Raising a lower bound with T1 and T2 operators, a few at a time: 3 electrons in 5 orbitals of LiBe at 2.50 Å

LiBe, with its nuclei 2.50 Å apart along z. We keep 3 electrons in 5 localized ROHF/cc-pVDZ orbitals of the doublet, and freeze the other 4. Filled in the mean field: 1 = σ(Li–Be). Half filled: 2 = σ′(Li–Be). Empty: 3 = px(Li), 4 = py(Li), 5 = σ*(Li–Be).

Let a_p and b_p remove an up and a down electron from orbital p, and E_pq = a_p†a_q + b_p†b_q. Then H = Σ h_pq E_pq + ½ Σ (pq|rs) (E_pq E_rs − δ_qr E_ps) is defined by these rounded integrals, with h_pq = h_qp and (pq|rs) = (qp|rs) = (rs|pq). Any others are set to zero. That can drop small repulsion integrals, apart from their mean field, which we add to h. With that and the rounding, this H is only a model of the active space. Energies are in millihartree.
h11 = −859, h22 = −675, h33 = −444, h44 = −444, h55 = −515, h12 = 31, h15 = 114, h25 = 26
(11|11) = 329, (11|22) = 259, (11|33) = 190, (11|44) = 190, (11|55) = 291, (22|22) = 298, (22|33) = 156, (22|44) = 156, (22|55) = 234, (33|33) = 217, (33|44) = 193, (33|55) = 188, (44|44) = 217, (44|55) = 188, (55|55) = 275
(12|12) = 43, (13|13) = 14, (14|14) = 14, (15|15) = 54, (23|23) = 13, (24|24) = 13, (25|25) = 25, (34|34) = 12, (35|35) = 23, (45|45) = 23
(11|12) = 11, (11|15) = −70, (11|25) = −11, (22|12) = −42, (22|15) = −33, (22|25) = −36, (33|12) = 31, (33|15) = 7, (33|25) = 26, (44|12) = 31, (44|15) = 7, (44|25) = 26, (55|12) = 13, (55|15) = −60, (55|25) = −8
(12|15) = 3, (12|25) = 23, (13|23) = 13, (13|35) = 17, (14|24) = 13, (14|45) = 17, (15|25) = 17, (23|35) = 16, (24|45) = 16

E₀ is the lowest energy of this finite-basis H for 3 electrons with total spin 1/2. ⟨H⟩ is linear in the moments γ_pq = ⟨E_pq⟩ and Γ(pq|rs) = ⟨E_pq E_rs⟩ − δ_qr γ_ps, the spin-free one- and two-electron reduced density matrices (RDMs). As H is real, we can take the state to be real, with γ_pq = γ_qp and Γ(pq|rs) = Γ(rs|pq) = Γ(qp|sr). Minimizing ⟨H⟩ over all values of the moments that meet a chosen set of necessary conditions is a semidefinite program, and gives a lower bound (the variational 2-RDM method, or bootstrap).

Our operators are the excitations E_pq, the triplet excitations M_pq = √6 b_p†a_q, the singlet pairs S_pq = b_q a_p + b_p a_q, the triplet pairs T_pq = √6 a_q a_p, the hole pairs S† and T†, and c_p = √2 a_p and c†. The square roots only clear fractions. Averaging a state over all directions of its spin leaves γ and Γ unchanged, so we always do so, for trial states too. Then γ and Γ determine the averages of our operators' products, through ⟨a_p†a_q⟩ = γ_pq/2, ⟨a_p†b_r†b_s a_q⟩ = [2Γ(pq|rs) + Γ(ps|rq)]/6 and ⟨a_p†a_r†a_s a_q⟩ = [Γ(pq|rs) − Γ(ps|rq)]/6, and the same with a and b exchanged.

The N-representability conditions that we impose are:
- Sum rules, two for the number of electrons and one for the total spin: Σ γ_pp = 3, Σ_r Γ(pq|rr) = 2γ_pq and Σ Γ(pq|qp) = 0.
- The square O†O has ⟨O†O⟩ ≥ 0 for every real combination O of the operators in a chosen basis, so that their moment matrix ⟨A†B⟩ is positive semidefinite. It has a block for each type of operator, and the constant 1 counts as type E. Complete blocks give the P (S, T), Q (S†, T†) and G (E, M) conditions.

For a cubic operator O, the three-body terms cancel in the anticommutator {O†, O} = O†O + OO†, which we take as its square. So ⟨{O†, O}⟩ ≥ 0 is one more condition on the same moments (Erdahl). Cubic operators in the basis get blocks of their own, with entries ⟨{A†, B}⟩. The blocks Ec and Ma hold the products E_pq c_r (spin 1/2) and M_pq a_r (spin 3/2), and if complete they give the T2 condition. Sc and Ta hold S_pq c_r (spin 1/2) and T_pq a_r (spin 3/2), and give T1. Not all are independent, as S_pq c_r + S_qr c_p + S_rp c_q = 0. As in the T2′ condition, block Ec can also take linear operators L′ and L″, through ⟨(O + L′)†(O + L′) + (O + L″)(O + L″)†⟩ ≥ 0. We still write this as ⟨{O†, O}⟩, counting L′ and L″ among O's terms and marking them, as in c1′ and c1″.

This H is small enough to diagonalize, so we do that first. To make a trial state, we take the main kets of the exact lowest state, and optimize and round their amplitudes. This trial state, which we don't normalize, gives an upper bound. In its kets, pq creates the singlet pair a_p†b_q† + a_q†b_p†, pp creates a_p†b_p†, and a lone p creates a_p†.
ψ = 200|11 2⟩ − 19|55 2⟩ − 16|12 5⟩ − 7|15 2⟩ + 7|55 1⟩ + 6|33 1⟩ + 6|44 1⟩ + 5|11 5⟩ − 5|33 2⟩ − 5|44 2⟩
Its energy is U ≈ −1598.854, and its correlation energy, counted from its first ket, is 9.9. The orbitals hold 1.97, 1.00, 0.00, 0.00 and 0.03 electrons. By the gap we mean U minus the lower bound, and by a gain or loss a rise or fall of the lower bound. We also use E₀ to judge our progress and decide when to stop.

We start with every linear and quadratic operator in the basis. The bound is then −1599.820.

At each step we look for single operators or small groups that would rule out the current minimizer, and shortlist them, mainly by cheap estimates that use ψ. We try each candidate by solving again, and keep the one that raises the bound most per operator. Those that we show or work through are picked afterwards: the winner, and a sample that favours large gains and violations. Choices are made before rounding, and ties or very near ties are broken arbitrarily. Gains, losses and computed bounds follow from the rounded gaps, so a very small gain or loss shows as zero. Moments, matrix entries, weights and other diagnostics are each rounded from unrounded values, so they can disagree in the last digits, or show as zero when small. Numbers are computed in floating point unless they are called proved. Proved bounds are rounded outwards, and the windows between them come from the printed numbers, as do percentages. By the minimizer we mean the optimal moments, taken near their analytic centre if they aren't unique.

The dual solution is a certificate: it writes ⟨H⟩ as the bound plus nonnegative terms, such as weighted squares. A term's slack is its value in ψ, so the slacks add up to the gap and show where the bound, or ψ, falls short. In a tight certificate, an operator's square can therefore have a large weight only if the operator nearly annihilates ψ. A certificate's split into squares isn't unique, so squares that we quote in different places can come from different splits. If a square averages to −v at the minimizer, forcing it up to zero should raise the bound by about kv²/2, where k is its stiffness. A new operator often gains more than that, since it allows other squares too. One extra solve gives the stiffness of every square: 1/k = gᵀ(∇²Φ)⁻¹g, where g is the gradient of that average with respect to the independent moments, and Φ = −μ Σ log det is the interior-point solver's barrier, summed over the blocks and scalar inequalities, at the central path's point with μ = gap/200.

Step 1. The gap is 0.966. We try 22 candidates, and show 8.
Slack in each block or other part of the certificate, leaving out any that rounds to zero: E 0.20, M 0.27, S 0.33, S† 0.17.
(a) The minimizer has Γ(25|52) = −0.014 (−0.005 in ψ; coefficient 25 in ⟨H⟩, counting every term with this moment) and Γ(11|22) = 1.955 (1.963 in ψ). For A = S25c1, B = S12c5, C = S11c2 and D = S55c2,
⟨{A†, A}⟩ = 4 − 2γ11 − 2γ22 − 2γ55 + Γ(11|22) + Γ(11|55) + 2Γ(22|55) + 2Γ(25|52) = 0.010
⟨{A†, B}⟩ = −2 + γ11 + γ22 + γ55 − Γ(11|22) − Γ(12|21) + Γ(15|51) − Γ(22|55) − Γ(25|52) = −0.015, ⟨{B†, B}⟩ = 4 − 2γ11 − 2γ22 − 2γ55 + 2Γ(11|22) + Γ(11|55) + 2Γ(12|21) + Γ(22|55) = 0.023
⟨{A†, C}⟩ = 2γ15 − 2Γ(11|15) − 2Γ(12|25) − 2Γ(15|22) = 0.25, ⟨{B†, C}⟩ = 2γ15 − 2Γ(11|15) + 2Γ(12|25) = −0.28, ⟨{C†, C}⟩ = 8 − 8γ11 − 4γ22 + 4Γ(11|11) + 4Γ(11|22) = 3.98
⟨{A†, D}⟩ = 2γ15 + 2Γ(12|25) − 2Γ(15|55) = −0.25, ⟨{B†, D}⟩ = 2γ15 − 2Γ(12|25) − 2Γ(15|22) − 2Γ(15|55) = 0.27, ⟨{C†, D}⟩ = 4Γ(15|15) = −0.83, ⟨{D†, D}⟩ = 8 − 4γ22 − 8γ55 + 4Γ(22|55) + 4Γ(55|55) = 3.98
So O = A − 0.8B − 0.1C + 0.1D has ⟨{O†, O}⟩ = −0.043, against 0.015 in ψ.
Adding S11c2, S12c5, S25c1 and S55c2 would give the enlarged matrix the lowest eigenvalue −0.025, whose eigenvector's square has stiffness 1000, which suggests a gain of 0.31. They gain 0.291.
(b) The minimizer has Γ(25|52) = −0.014 (−0.005 in ψ; coefficient 25 in ⟨H⟩) and Γ(11|22) = 1.955 (1.963 in ψ). For A = S25c1, B = S11c2 and C = S55c2,
⟨{A†, A}⟩ = 4 − 2γ11 − 2γ22 − 2γ55 + Γ(11|22) + Γ(11|55) + 2Γ(22|55) + 2Γ(25|52) = 0.010
⟨{A†, B}⟩ = 2γ15 − 2Γ(11|15) − 2Γ(12|25) − 2Γ(15|22) = 0.25, ⟨{B†, B}⟩ = 8 − 8γ11 − 4γ22 + 4Γ(11|11) + 4Γ(11|22) = 3.98
⟨{A†, C}⟩ = 2γ15 + 2Γ(12|25) − 2Γ(15|55) = −0.25, ⟨{B†, C}⟩ = 4Γ(15|15) = −0.83, ⟨{C†, C}⟩ = 8 − 4γ22 − 8γ55 + 4Γ(22|55) + 4Γ(55|55) = 3.98
So O = A − 0.05B + 0.05C has ⟨{O†, O}⟩ = −0.016, against 0.0061 in ψ.
Adding S11c2, S25c1 and S55c2 would give eigenvalue −0.015 and stiffness 3100, so we expect 0.35. They gain 0.208, though none of them helps alone.
Gains from other candidates: E11c2, E12c1, E15c2 and E52c1 → 0.095; E12c2, E22c1 and c1′ → 0.065; E21c1, E25c1 and E25c5 → 0.148; M11a2 → 0.056; M11a2, M11a5, M21a2 and M51a2 → 0.194; M11a5 and M21a2 → 0.064.
We keep S11c2, S12c5, S25c1 and S55c2.

Step 2. The gap is 0.675. We try 22 candidates, and show 7.
Terms with most slack, taking at most one from each block: the square of S25c1 − 0.7 S12c5 − 0.09 S11c2 + 0.09 S55c2 with weight 12 has 0.16; the square of S11† + 0.56 S22† − 0.36 S15† + 0.18 S12† + … with weight 17 has 0.11.
The off-diagonal moments that lower the minimizer's energy most, relative to ψ, are Γ(11|15) = 0.013 (0.009 in ψ; coefficient −140 in ⟨H⟩), Γ(12|12) = −0.007 (0.000 in ψ; coefficient 43 in ⟨H⟩) and γ12 = −0.011 (−0.008 in ψ; coefficient 62 in ⟨H⟩).
For A = S12c5, B = S11c2, C = S55c2 and D = S33c5,
⟨{A†, A}⟩ = 4 − 2γ11 − 2γ22 − 2γ55 + 2Γ(11|22) + Γ(11|55) + 2Γ(12|21) + Γ(22|55) = 0.03361
⟨{A†, B}⟩ = 2γ15 − 2Γ(11|15) + 2Γ(12|25) = −0.2751, ⟨{B†, B}⟩ = 8 − 8γ11 − 4γ22 + 4Γ(11|11) + 4Γ(11|22) = 3.96
⟨{A†, C}⟩ = 2γ15 − 2Γ(12|25) − 2Γ(15|22) − 2Γ(15|55) = 0.2739, ⟨{B†, C}⟩ = 4Γ(15|15) = −0.759, ⟨{C†, C}⟩ = 8 − 4γ22 − 8γ55 + 4Γ(22|55) + 4Γ(55|55) = 3.97
⟨{A†, D}⟩ = 4Γ(13|23) = −0.144, ⟨{B†, D}⟩ = 0, ⟨{C†, D}⟩ = −4Γ(23|53) = −0.02, ⟨{D†, D}⟩ = 8 − 8γ33 − 4γ55 + 4Γ(33|33) + 4Γ(33|55) = 7.86
So O = A + 0.06B − 0.06C + 0.02D has ⟨{O†, O}⟩ = −0.00083, against 0.0046 in ψ.
Adding S33c5 would give eigenvalue −0.0029 and stiffness 9200, so we expect 0.039. It gains 0.045.
Other candidates:
add | lowest eigenvector of the enlarged matrix | eigenvalue −v | eigenvector's square in ψ | k | kv²/2 | gain
S11c5, S22c5 | 0.6 S12c5 − 0.6 S22c5 − 0.4 S11c5 − 0.4 S25c1 + … | −0.0090 | 0.0014 | 1700 | 0.069 | 0.109
S11c5, S33c5, S44c5 | 0.8 S12c5 + 0.4 S11c5 − 0.4 S25c1 − 0.07 S55c2 + … | −0.011 | 0.0041 | 3800 | 0.23 | 0.247
S22c1 | 0.7 S25c1 − 0.5 S12c5 − 0.4 S22c1 + 0.08 S55c2 + … | −0.0036 | 0.0082 | 1900 | 0.012 | 0.025
S22c5 | 0.8 S12c5 − 0.4 S25c1 − 0.4 S22c5 + 0.07 S11c2 + … | −0.0049 | 0.0047 | 2400 | 0.029 | 0.044
S22c5, S33c5 | 0.8 S12c5 − 0.4 S25c1 − 0.4 S22c5 + 0.07 S11c2 + … | −0.0077 | 0.0031 | 2500 | 0.074 | 0.100
S44c5 | 0.8 S12c5 − 0.6 S25c1 + 0.08 S11c2 + 0.02 S44c5 + … | −0.0029 | 0.0070 | 9200 | 0.039 | 0.045
We keep S11c5, S33c5 and S44c5. To see why S11c5 and S33c5 go together, note that (S11c5)†|33 2⟩ = (S33c5)†|11 2⟩. These kets have amplitudes −5 and 200 in ψ, so they cancel in the adjoint of S11c5 + 0.025 S33c5. Its square averages to 0.0074 in ψ, against 0.012 for S11c5 alone. The new certificate has S33c5 in the square of S12c5 + 0.6 S11c5 − 0.23 S25c1 + 0.04 S33c5 + …, with weight 22, and its cross terms with S33c5 supply 7.0 of the coefficient 26 of Γ(13|23) in ⟨H⟩.

Step 3. The gap is 0.428. We try 20 candidates, and show 5.
(a) For A = M11a2, B = M12a5 and C = M51a2,
⟨{A†, A}⟩ = 3γ11 − 3Γ(11|11) − Γ(11|22) − 2Γ(12|21) = 0.0060
⟨{A†, B}⟩ = 3Γ(11|15) + Γ(12|25) − Γ(15|22) = −0.113, ⟨{B†, B}⟩ = 3γ11 − 2Γ(11|22) − 2Γ(11|55) − Γ(12|21) − Γ(15|51) + Γ(22|55) − Γ(25|52) = 2.97
⟨{A†, C}⟩ = 3γ15 − 3Γ(11|15) − Γ(12|25) − 2Γ(15|22) = 0.109, ⟨{B†, C}⟩ = 3Γ(15|15) = −0.55, ⟨{C†, C}⟩ = 3γ55 + Γ(11|22) − 2Γ(11|55) − Γ(12|21) − Γ(15|51) − 2Γ(22|55) − Γ(25|52) = 2.96
So O = A + 0.03B − 0.03C has ⟨{O†, O}⟩ = −0.0010, against 0.0087 in ψ.
Adding M11a2, M12a5 and M51a2 would give eigenvalue −0.0010 and stiffness 770, so we expect less than 0.001. They gain 0.000.
(b) The minimizer has Γ(12|12) = −0.005 (0.000 in ψ; coefficient 43 in ⟨H⟩) and γ12 = −0.0099 (−0.0078 in ψ; coefficient 62 in ⟨H⟩). For A = S22c5, B = S11c5, C = S12c5 and D = S11c2,
⟨{A†, A}⟩ = 8 − 8γ22 − 4γ55 + 4Γ(22|22) + 4Γ(22|55) = 0.0289
⟨{A†, B}⟩ = 4Γ(12|12) = −0.0184, ⟨{B†, B}⟩ = 8 − 8γ11 − 4γ55 + 4Γ(11|11) + 4Γ(11|55) = 0.0225
⟨{A†, C}⟩ = −4γ12 + 4Γ(12|22) + 2Γ(12|55) = 0.0197, ⟨{B†, C}⟩ = −4γ12 + 4Γ(11|12) + 2Γ(12|55) = −0.0035, ⟨{C†, C}⟩ = 4 − 2γ11 − 2γ22 − 2γ55 + 2Γ(11|22) + Γ(11|55) + 2Γ(12|21) + Γ(22|55) = 0.0392
⟨{A†, D}⟩ = −4Γ(12|15) = −0.026, ⟨{B†, D}⟩ = −4γ25 + 4Γ(11|25) = 0.105, ⟨{C†, D}⟩ = 2γ15 − 2Γ(11|15) + 2Γ(12|25) = −0.280, ⟨{D†, D}⟩ = 8 − 8γ11 − 4γ22 + 4Γ(11|11) + 4Γ(11|22) = 3.95
So O = A + 0.9B − 0.9C − 0.1D has ⟨{O†, O}⟩ = −0.0086, against 0.010 in ψ.
Adding S22c5 would give eigenvalue −0.0077 and stiffness 1900, so we expect 0.056. It gains 0.093.
Gains from other candidates: S22c1 → 0.005; S44c1 → 0.007; S55c1 → 0.003.
We keep S22c5, which takes three electrons from σ′(Li–Be) and σ*(Li–Be).

Step 4. The gap is 0.335. We try 18 candidates, and show 5.
add | eigenvector | −v | in ψ | k | kv²/2 | gain
S22c1 | 0.6 S12c5 − 0.6 S25c1 + 0.5 S22c1 − 0.2 S22c5 + … | −0.0028 | 0.0033 | 2500 | 0.010 | 0.028
S22c1, S33c2, S44c2 | 0.7 S22c1 + 0.5 S12c5 − 0.4 S25c1 − 0.2 S22c5 + … | −0.0044 | 0.0018 | 1500 | 0.015 | 0.031
S33c1 | 0.7 S25c1 + 0.5 S11c5 − 0.4 S12c5 − 0.05 S33c1 + … | −0.00029 | 0.0021 | 110000 | 0.005 | 0.007
S44c1 | 0.7 S25c1 + 0.5 S11c5 − 0.4 S12c5 − 0.05 S44c1 + … | −0.00029 | 0.0021 | 110000 | 0.005 | 0.007
S55c1 | 0.6 S11c5 + 0.5 S25c1 − 0.4 S12c5 + 0.2 S55c1 + … | −0.00046 | 0.0021 | 20000 | 0.002 | 0.006
We keep S22c1, which takes three electrons from σ(Li–Be) and σ′(Li–Be).

Step 5. The gap is 0.307. We try 14 candidates, and show 9.
Terms with most slack: the square of M15 − 0.09 M51 − 0.08 M22 + 0.08 M11 + … with weight 59 has 0.07; the square of S11c5 + 0.53 S25c1 + 0.44 S12c5 + 0.28 S22c5 + … with weight 18 has 0.06.
add | eigenvector | −v | in ψ | k | kv²/2 | gain
S33c1 | 0.7 S25c1 + 0.5 S11c5 − 0.4 S12c5 − 0.06 S33c1 + … | −0.00033 | 0.0022 | 110000 | 0.006 | 0.008
S33c1, S44c1, S55c1 | 0.7 S25c1 + 0.6 S11c5 + 0.4 S55c1 + 0.2 S22c5 + … | −0.0027 | 0.0019 | 6000 | 0.022 | 0.053
S33c1, S55c1 | 0.7 S11c5 + 0.6 S25c1 + 0.3 S22c5 + 0.3 S55c1 + … | −0.0012 | 0.0024 | 13000 | 0.009 | 0.027
S33c2 | 0.7 S11c5 + 0.5 S25c1 + 0.3 S22c5 + 0.005 S33c2 + … | −0.000056 | 0.0022 | 300000 | <0.001 | 0.001
S33c2, S44c2 | 0.7 S22c1 − 0.6 S11c5 − 0.3 S22c5 − 0.2 S25c1 + … | −0.00071 | 0.0012 | 5300 | 0.001 | 0.003
S44c1 | 0.7 S25c1 + 0.5 S11c5 − 0.4 S12c5 − 0.06 S44c1 + … | −0.00033 | 0.0022 | 110000 | 0.006 | 0.008
S44c1, S55c1 | 0.7 S11c5 + 0.6 S25c1 + 0.3 S22c5 + 0.3 S55c1 + … | −0.0012 | 0.0024 | 13000 | 0.009 | 0.027
S44c2 | 0.7 S11c5 + 0.5 S25c1 + 0.3 S22c5 + 0.005 S44c2 + … | −0.000056 | 0.0022 | 300000 | <0.001 | 0.001
S55c1 | 0.8 S11c5 + 0.4 S25c1 + 0.3 S22c5 + 0.2 S55c1 + … | −0.00043 | 0.0026 | 44000 | 0.004 | 0.009
We keep S33c1, S44c1 and S55c1. Since S33c1 takes an electron from the nearly empty px(Li), and its adjoint puts an electron into the nearly full σ(Li–Be), both nearly annihilate ψ, and its square averages to only 0.12 there. The new certificate has S33c1 in the square of S11c5 + 0.95 S25c1 + 0.38 S12c5 − 0.12 S33c1 + …, with weight 17, and its cross terms with S33c1 supply 17 of the coefficient 34 of Γ(13|53) in ⟨H⟩.

Step 6. The gap is 0.254. We try 9 candidates, and show 2.
Slack by part: E 0.012, M 0.068, S 0.068, T 0.003, Sc 0.103.
Gains from some candidates: S33c2 → 0.002; S44c2 → 0.002.
A larger group can help where its members can't. So when progress is slow, we may also add many of a block's operators at once, and repeatedly drop those that the certificate needs least. Of the groups along the way that are small enough for one step (never over 14) and keep over 15% of the gain that the pruning starts with, we take the one that gains most per operator. Blocks that are hardly violated or lack fewer than four operators are left out. A dash means that the operators added gain too little to be worth pruning, or that pruning left no such group. In block Ec the pruning starts from only 64 of the missing operators.
block | lowest eigenvalue if complete | missing operators | gain from all | group left by pruning | its gain | per operator
Ec | −0.0060 | 135 | 0.236 | E12c1, E12c2, E15c5, E21c2, E22c1, E25c2, E32c3, E42c4, E51c1, E51c2, E52c1, E55c1, c1′, c5′ | 0.073 | 0.0052
Ma | −0.0058 | 50 | 0.059 | M11a2, M11a5, M12a5, M21a2, M21a5, M31a3, M41a4, M51a2, M51a5, M52a5 | 0.044 | 0.0044
Sc | −0.0017 | 38 | 0.008 | S33c2, S44c2 | 0.008 | 0.0040
We keep E12c1, E12c2, E15c5, E21c2, E22c1, E25c2, E32c3, E42c4, E51c1, E51c2, E52c1, E55c1, c1′ and c5′.

Step 7. The gap is 0.181. We try 37 candidates, and show 6.
Terms with most slack: the square of S11c5 + 0.6 S25c1 + 0.47 S55c1 + 0.28 S22c5 + … with weight 13 has 0.044; the square of c5′ − 0.27 E32c3 − 0.27 E42c4 + 0.25 c1′ + … with weight 74 has 0.041; the square of M15 + 0.17 M33 + 0.17 M44 − 0.1 M55 + … with weight 28 has 0.029.
add | eigenvector | −v | in ψ | k | kv²/2 | gain
E33c2 | 0.9 E32c3 + 0.4 E33c2 − 0.1 c5′ − 0.07 c1′ + … | −0.00090 | 0.000028 | 15000 | 0.006 | 0.005
E52c2 | 0.8 c5′ − 0.2 E32c3 − 0.2 E42c4 + 0.1 E52c2 + … | −0.000059 | 0.00047 | 1800000 | 0.003 | 0.005
E55c2 | 0.6 c5′ + 0.4 E12c2 + 0.4 c1′ + 0.09 E55c2 + … | −0.00031 | 0.00069 | 87000 | 0.004 | 0.013
c2′ | 0.9 c5′ − 0.2 E32c3 − 0.2 E42c4 − 0.03 c2′ + … | −0.00032 | 0.00025 | 420000 | 0.022 | 0.027
c2″ | 0.9 c5′ + 0.2 c1′ − 0.2 E32c3 + 0.025 c2″ + … | −0.00029 | 0.00023 | 480000 | 0.020 | 0.024
S33c2, S44c2 | 0.7 S22c1 − 0.4 S12c5 − 0.4 S11c5 + 0.3 S25c1 + … | −0.00064 | 0.0010 | 4700 | 0.001 | 0.004
We keep c2′.

Step 8. The gap is 0.154. We try 35 candidates, and show 8.
add | eigenvector | −v | in ψ | k | kv²/2 | gain
E11c1 | 0.9 c5′ + 0.2 c1′ − 0.2 E32c3 − 0.1 E11c1 + … | −0.00011 | 0.00028 | 1100000 | 0.007 | 0.011
E44c1 | 0.9 c5′ − 0.2 E32c3 − 0.2 E42c4 + 0.05 E44c1 + … | −0.000031 | 0.00022 | 5000000 | 0.002 | 0.002
E44c2 | 0.9 E42c4 + 0.4 E44c2 − 0.06 c1′ − 0.06 c5′ + … | −0.00078 | 0.000024 | 16000 | 0.005 | 0.004
E52c5 | 0.8 c5′ + 0.3 E12c2 + 0.3 c1′ − 0.07 E52c5 + … | −0.00013 | 0.00038 | 630000 | 0.005 | 0.010
E55c2 | 0.6 c5′ + 0.4 E12c2 + 0.4 c1′ + 0.09 E55c2 + … | −0.00026 | 0.00051 | 130000 | 0.004 | 0.013
M41a4, M42a4 | 0.9 M41a4 + 0.4 M42a4 | −0.00013 | 0 | 16000 | <0.001 | 0.000
S33c2 | 0.8 S12c5 + 0.4 S11c5 − 0.2 S25c1 + 0.005 S33c2 + … | −0.000043 | 0.0012 | 320000 | <0.001 | 0.000
S33c2, S44c2 | 0.6 S12c5 − 0.6 S22c1 + 0.4 S11c5 − 0.3 S25c1 + … | −0.00046 | 0.0012 | 7600 | 0.001 | 0.003
We keep E55c2, which takes two electrons from σ′(Li–Be) and σ*(Li–Be) and puts one into σ*(Li–Be).

Step 9. The gap is 0.141. We try 38 candidates, and show 10.
Slack by part: E 0.018, M 0.018, S 0.024, S† 0.007, T 0.003, Ec 0.017, Sc 0.054.
add | eigenvector | −v | in ψ | k | kv²/2 | gain
E11c1 | 0.9 c5′ + 0.2 c1′ − 0.2 E32c3 − 0.1 E11c1 + … | −0.00012 | 0.00025 | 980000 | 0.007 | 0.013
E11c2 | 0.5 E12c2 + 0.4 c1′ − 0.4 E22c1 − 0.1 E11c2 + … | −0.00024 | 0.00069 | 48000 | 0.001 | 0.005
E21c5 | 0.9 c5′ + 0.2 E12c2 + 0.2 c1′ + 0.03 E21c5 + … | −0.000020 | 0.00018 | 3600000 | 0.001 | 0.002
E33c2 | 0.9 E32c3 + 0.4 E33c2 − 0.07 c1′ + 0.06 E22c1 + … | −0.00064 | 0.000022 | 15000 | 0.003 | 0.004
E44c2 | 0.9 E42c4 + 0.4 E44c2 − 0.07 c1′ + 0.06 E22c1 + … | −0.00064 | 0.000022 | 15000 | 0.003 | 0.004
c2″ | 0.4 E32c3 + 0.4 E42c4 − 0.4 E12c2 + 0.2 c2″ + … | −0.00025 | 0.00056 | 84000 | 0.003 | 0.007
M33a5 | M33a5 | −0.000017 | 0 | 17000 | <0.001 | 0.000
M44a5 | M44a5 | −0.000017 | 0 | 17000 | <0.001 | 0.000
S33c2 | 0.8 S12c5 − 0.4 S25c1 − 0.3 S22c5 + 0.006 S33c2 + … | −0.000065 | 0.0010 | 180000 | <0.001 | 0.002
S33c2, S44c2 | 0.6 S12c5 − 0.6 S22c1 − 0.5 S25c1 − 0.2 S22c5 + … | −0.00060 | 0.0011 | 5300 | 0.001 | 0.004
We keep E11c1, which takes two electrons from σ(Li–Be) and puts one into σ(Li–Be). The new certificate has E11c1 in the square of c5′ + 0.26 c1′ + 0.19 E12c2 − 0.09 E11c1 + …, with weight 128.

Step 10. The gap is 0.128. We try 39 candidates, and show 8.
Terms with most slack: the square of c5′ + 0.26 c1′ + 0.19 E12c2 − 0.17 E32c3 + … with weight 128 has 0.032; the square of S12c5 − 0.5 S25c1 − 0.37 S22c5 + 0.18 S11c5 + … with weight 19 has 0.026.
add | eigenvector | −v | in ψ | k | kv²/2 | gain
E11c5, E12c5, E52c5 | 0.9 E52c5 + 0.4 E55c2 − 0.2 c5′ + 0.2 E12c2 + … | −0.0013 | 0.00042 | 11000 | 0.009 | 0.014
E12c5, E52c5 | 0.8 E52c5 + 0.4 E55c2 − 0.3 c5′ + 0.2 E12c2 + … | −0.00094 | 0.00059 | 16000 | 0.007 | 0.012
E14c4 | 0.9 c5′ + 0.3 c1′ + 0.2 E12c2 + 0.004 E14c4 + … | −0.000017 | 0.00022 | 9100000 | 0.001 | 0.002
E22c2 | 0.8 c5′ + 0.3 c1′ + 0.2 E12c2 − 0.05 E22c2 + … | −0.000036 | 0.00024 | 1600000 | 0.001 | 0.003
E25c5 | 0.9 c5′ + 0.2 c1′ − 0.2 E55c1 + 0.019 E25c5 + … | −0.00014 | 0.00019 | 1000000 | 0.010 | 0.014
E44c1 | 0.9 c5′ + 0.2 c1′ + 0.2 E12c2 + 0.04 E44c1 + … | −0.000021 | 0.00022 | 8800000 | 0.002 | 0.003
M41a4, M42a4 | 0.9 M41a4 + 0.5 M42a4 | −0.00018 | 0 | 18000 | <0.001 | 0.001
S33c2, S44c2 | 0.7 S12c5 − 0.5 S25c1 − 0.5 S22c1 + 0.2 S11c5 + … | −0.00048 | 0.0010 | 9100 | 0.001 | 0.004
We keep E25c5, which takes two electrons from σ*(Li–Be) and puts one into σ′(Li–Be).

Step 11. The gap is 0.114. We try 39 candidates, and show 10.
add | eigenvector | −v | in ψ | k | kv²/2 | gain
E15c2 | 0.7 c5′ + 0.4 E12c2 + 0.3 c1′ + 0.009 E15c2 + … | −0.00010 | 0.00041 | 320000 | 0.002 | 0.007
E11c2 | 0.6 E12c2 − 0.5 E22c1 + 0.3 c1′ − 0.1 E11c2 + … | −0.00056 | 0.00074 | 25000 | 0.004 | 0.007
E11c5 | 0.7 c5′ + 0.4 c1′ + 0.2 E12c2 + 0.007 E11c5 + … | −0.000078 | 0.00038 | 690000 | 0.002 | 0.005
E12c5, E51c5, E52c5 | 0.8 E52c5 + 0.4 E55c2 − 0.3 E51c5 − 0.3 E55c1 + … | −0.0013 | 0.00032 | 11000 | 0.009 | 0.021
E12c5, E52c5 | 0.8 E52c5 + 0.4 E55c2 − 0.2 c5′ + 0.2 E12c2 + … | −0.0010 | 0.00052 | 18000 | 0.009 | 0.014
E14c4 | 0.8 c5′ + 0.3 c1′ + 0.3 E12c2 + 0.005 E14c4 + … | −0.000019 | 0.00029 | 1600000 | <0.001 | 0.001
E44c2 | 0.9 E42c4 + 0.4 E44c2 + 0.05 E22c1 + 0.05 c5′ + … | −0.00031 | 0.000011 | 18000 | 0.001 | 0.001
M33a5 | M33a5 | −0.000021 | 0 | 16000 | <0.001 | 0.000
M44a5 | M44a5 | −0.000021 | 0 | 16000 | <0.001 | 0.000
S33c2, S44c2 | 0.6 S12c5 − 0.5 S22c1 − 0.4 S25c1 + 0.3 S11c5 + … | −0.00058 | 0.0010 | 8200 | 0.001 | 0.004
We keep E15c2, which takes two electrons from σ′(Li–Be) and σ*(Li–Be) and puts one into σ(Li–Be).

Step 12. The gap is 0.107. We try 43 candidates, and show 6.
add | eigenvector | −v | in ψ | k | kv²/2 | gain
E11c2, E52c5 | 0.4 E12c1 − 0.4 E52c5 − 0.4 E12c2 + 0.3 E22c1 + … | −0.00067 | 0.00030 | 52000 | 0.012 | 0.015
E11c5, E12c5, E52c5 | 0.9 E52c5 + 0.4 E55c2 − 0.2 c5′ − 0.1 c1′ + … | −0.0016 | 0.00014 | 11000 | 0.014 | 0.021
E12c5, E52c5 | 0.8 E52c5 + 0.4 E55c2 − 0.3 c5′ − 0.2 E55c1 + … | −0.0011 | 0.00035 | 13000 | 0.008 | 0.013
c5″ | 0.7 c5′ + 0.5 c1′ + 0.3 E12c2 + 0.015 c5″ + … | −0.00010 | 0.00043 | 440000 | 0.002 | 0.007
M44a5 | M44a5 | −0.000057 | 0 | 15000 | <0.001 | 0.000
S33c2, S44c2 | 0.6 S12c5 − 0.5 S22c1 − 0.5 S25c1 + 0.2 S11c5 + … | −0.00052 | 0.00095 | 8300 | 0.001 | 0.004
We keep E11c2 and E52c5. Note that E12c1|11 2⟩ = −0.5 E11c2|11 2⟩. So this ket of ψ is annihilated by E12c1 + 0.5 E11c2. Its square averages to 0.040 in ψ, against 2.0 for E12c1 alone. The new certificate has E11c2 in the square of E52c5 − 0.95 E12c1 + 0.84 E12c2 − 0.79 E22c1 − 0.48 E11c2 + …, with weight 8.3, and its cross terms with E11c2 supply −13 of the coefficient −84 of Γ(12|22) in ⟨H⟩.

Step 13. The gap is 0.092. We try 36 candidates, and show 8.
Terms with most slack: the square of c5′ + 0.35 c1′ + 0.3 E12c2 − 0.22 E32c3 + … with weight 95 has 0.019; the square of S12c5 − 0.47 S25c1 − 0.42 S22c5 + 0.29 S11c5 + … with weight 13 has 0.015; the square of S22 − 0.51 S25 − 0.5 S33 − 0.5 S44 + … with weight 15 has 0.013.
add | eigenvector | −v | in ψ | k | kv²/2 | gain
E12c5 | 0.8 E52c5 + 0.4 E55c2 + 0.2 c1′ + 0.06 E12c5 + … | −0.00053 | 0.00029 | 26000 | 0.004 | 0.007
E21c5 | 0.9 c5′ + 0.2 c1′ + 0.2 E12c2 + 0.06 E21c5 + … | −0.000062 | 0.00016 | 1300000 | 0.002 | 0.005
E22c2 | 0.7 c5′ − 0.3 E52c5 + 0.3 E12c1 − 0.1 E22c2 + … | −0.00013 | 0.00011 | 840000 | 0.007 | 0.009
E23c3 | 0.9 c5′ + 0.2 c1′ − 0.1 E55c1 + 0.004 E23c3 + … | −0.000012 | 0.00010 | 19000000 | 0.001 | 0.002
E33c2 | 0.9 E32c3 + 0.4 E33c2 − 0.07 E52c5 − 0.07 c1′ + … | −0.00025 | 0.000006 | 16000 | 0.001 | 0.001
E44c1 | 0.6 c5′ − 0.4 E52c5 + 0.4 E12c1 + 0.07 E44c1 + … | −0.000067 | 0.00016 | 1800000 | 0.004 | 0.004
M31a3, M32a3, M33a5 | 0.9 M31a3 − 0.3 M33a5 + 0.2 M32a3 | −0.000054 | 0 | 15000 | <0.001 | 0.000
S33c2, S44c2 | 0.8 S11c5 − 0.4 S22c1 + 0.4 S12c5 + 0.2 S55c1 + … | −0.00024 | 0.00061 | 57000 | 0.002 | 0.003
We keep E22c2, which takes two electrons from σ′(Li–Be) and puts one into σ′(Li–Be).

Step 14. The gap is 0.083. We try 36 candidates, and show 8.
add | eigenvector | −v | in ψ | k | kv²/2 | gain
E11c5, E22c5, E54c4 | 0.8 c5′ + 0.3 c1′ − 0.2 E55c1 − 0.2 E52c5 + … | −0.00015 | 0.00035 | 280000 | 0.003 | 0.009
E12c5 | 0.8 E52c5 + 0.4 E55c2 + 0.2 c1′ + 0.06 E12c5 + … | −0.00065 | 0.00030 | 24000 | 0.005 | 0.010
E14c4 | 0.5 E52c5 − 0.5 E12c1 + 0.3 c1′ − 0.008 E14c4 + … | −0.000063 | 0.00022 | 810000 | 0.002 | 0.003
E21c1 | 0.9 c5′ + 0.2 c1′ − 0.2 E55c1 + 0.007 E21c1 + … | −0.000048 | 0.00015 | 3800000 | 0.004 | 0.005
E21c5 | 0.9 c5′ + 0.2 c1′ − 0.2 E55c1 + 0.07 E21c5 + … | −0.000082 | 0.00018 | 950000 | 0.003 | 0.006
E33c2 | 0.9 E32c3 + 0.4 E33c2 − 0.2 c5′ − 0.07 c1′ + … | −0.00022 | 0.000008 | 15000 | <0.001 | 0.000
S33c2, S44c2 | 0.6 S12c5 + 0.6 S11c5 − 0.3 S22c1 − 0.3 S25c1 + … | −0.00019 | 0.00060 | 41000 | 0.001 | 0.002
S44c2 | 0.7 S12c5 + 0.6 S11c5 − 0.2 S22c5 + 0.003 S44c2 + … | −0.000024 | 0.00057 | 530000 | <0.001 | 0.000
We keep E12c5, which takes two electrons from σ′(Li–Be) and σ*(Li–Be) and puts one into σ(Li–Be).

With 35 operators added, the bound is −1598.927 and the gap is 0.073. We stop here, because little is left to gain in this way.

To judge what completing one block would gain, we can add up kv²/2 over the negative eigenvectors that it would have at the last minimizer:
block | lowest eigenvalue | Σ kv²/2 | gain
Ec | −0.0012 | 0.066 | 0.055
Ma | −0.000059 | <0.001 | 0.000
Sc | −0.00073 | 0.003 | 0.007
Ta | 0.0091 | 0 | 0.000
Completing every cubic block would leave a gap of 0.018.

To see which of the first 13 choices still matter, we take each out of the final basis in turn:
operators | gain when added | loss if removed now
S11c2, S12c5, S25c1, S55c2 | 0.291 | 0.067
S11c5, S33c5, S44c5 | 0.247 | 0.067
S22c5 | 0.093 | 0.043
S22c1 | 0.028 | 0.000
S33c1, S44c1, S55c1 | 0.053 | 0.000
E12c1, E12c2, E15c5, E21c2, E22c1, E25c2, E32c3, E42c4, E51c1, E51c2, E52c1, E55c1, c1′, c5′ | 0.073 | 0.181
c2′ | 0.027 | 0.016
E55c2 | 0.013 | 0.029
E11c1 | 0.013 | 0.017
E25c5 | 0.014 | 0.015
E15c2 | 0.007 | 0.016
E11c2, E52c5 | 0.015 | 0.032
E22c2 | 0.009 | 0.012

A cheaper search takes the candidate with the highest score per operator at each step, without trying the others. Let −v be the lowest eigenvalue that the candidate's block would have at the minimizer, and s the average in ψ of that eigenvector's square. To offset the factors √6, we divide the violations in blocks Ma and Ta by 1.5 before comparing them. From the same start, each score picks up to 26 operators, and stops sooner if it finds no candidate that fits. These are its picks, and the gap after each:
By the violation v: S11c2, S12c5, S25c1 and S55c2 → 0.675; S22c5 → 0.631; S11c5 → 0.566; S33c5 and S44c5 → 0.335; S22c1 → 0.307; S33c1, S44c1 and S55c1 → 0.254; S33c2 and S44c2 → 0.246; M11a2, M11a5, M12a5 and M51a2 → 0.240; M21a2 → 0.231; M21a5, M22a5 and M51a5 → 0.201; M31a3 → 0.198; M41a4 → 0.189; M32a3 → 0.188; M42a4 → 0.184.
By the relative violation v/(v + s): M11a2 → 0.910; M12a5 → 0.861; M51a2 → 0.834; M52a5 → 0.813; M32a3 → 0.813; M42a4 → 0.812; M11a5 and M21a2 → 0.730; M51a5 → 0.701; M22a5 → 0.683; S11c2, S12c5 and S55c2 → 0.662; S22c5 → 0.619; S11c5 → 0.573; S22c1 → 0.537; S15c2 → 0.470; M33a5 → 0.468; M44a5 → 0.465; S33c5 and S44c5 → 0.289; M21a5 → 0.272; S55c1 → 0.252; S33c1 → 0.232; S44c1 → 0.203; M31a3 → 0.202.
By their product v²/(v + s): S11c2, S12c5, S25c1 and S55c2 → 0.675; S11c5 and S22c5 → 0.566; S33c5 and S44c5 → 0.335; S22c1 → 0.307; S33c1, S44c1 and S55c1 → 0.254; S33c2 and S44c2 → 0.246; M11a2, M11a5, M12a5 and M51a2 → 0.240; M21a2, M21a5, M22a5 and M51a5 → 0.201; M31a3 and M32a3 → 0.198; M41a4 and M42a4 → 0.184.
By the estimate kv²/2, capped at gap × v/(v + s): S11c2, S25c1 and S55c2 → 0.758; S12c5 → 0.675; S11c5, S33c5 and S44c5 → 0.428; S22c5 → 0.335; S22c1 → 0.307; S33c1, S44c1 and S55c1 → 0.254; S33c2 and S44c2 → 0.246; M11a2, M11a5, M12a5 and M51a2 → 0.240; M21a2 → 0.231; M21a5, M22a5 and M51a5 → 0.201; M31a3 and M41a4 → 0.189; M32a3 and M42a4 → 0.184.
The search above, which also added many operators at once and pruned them, left 0.181 after 26 operators.

The sum-of-squares certificate for the conditions that we chose, rounded to rational numbers and verified in exact arithmetic, proves E₀ ≥ −1598.928. These are some of its main squares:
weight | operator | slack
54 | S33 + 0.15 S25 + 0.13 S15 + 0.11 S55 + … | 0.0002
47 | E15 − 0.23 E11 − 0.22 E55 + 0.45 + … | 0.006
39 | S55 + 0.13 S22 + 0.09 S11 + 0.07 S12 + … | 0.001
115 | c5′ + 0.18 c1′ − 0.17 E55c1 − 0.12 E11c1 + … | 0.017
20 | S12c5 + 0.48 S11c5 − 0.3 S22c5 − 0.05 S55c2 + … | 0.010
20 | E52c5 + 0.77 c1′ − 0.68 E22c1 − 0.67 E12c1 + … | 0.012
Since S12c5 takes an electron from the nearly empty σ*(Li–Be), and its adjoint puts an electron into the nearly full σ(Li–Be), both nearly annihilate ψ, and its square averages to only 0.036 there.

With the trial state, we have proved −1598.928 ≤ E₀ ≤ −1598.854, a window of 0.074, or 0.75% of ψ's correlation energy. Our earlier diagonalization gave E₀ ≈ −1598.872, so the lower bound is off by 0.056 and the upper by 0.018.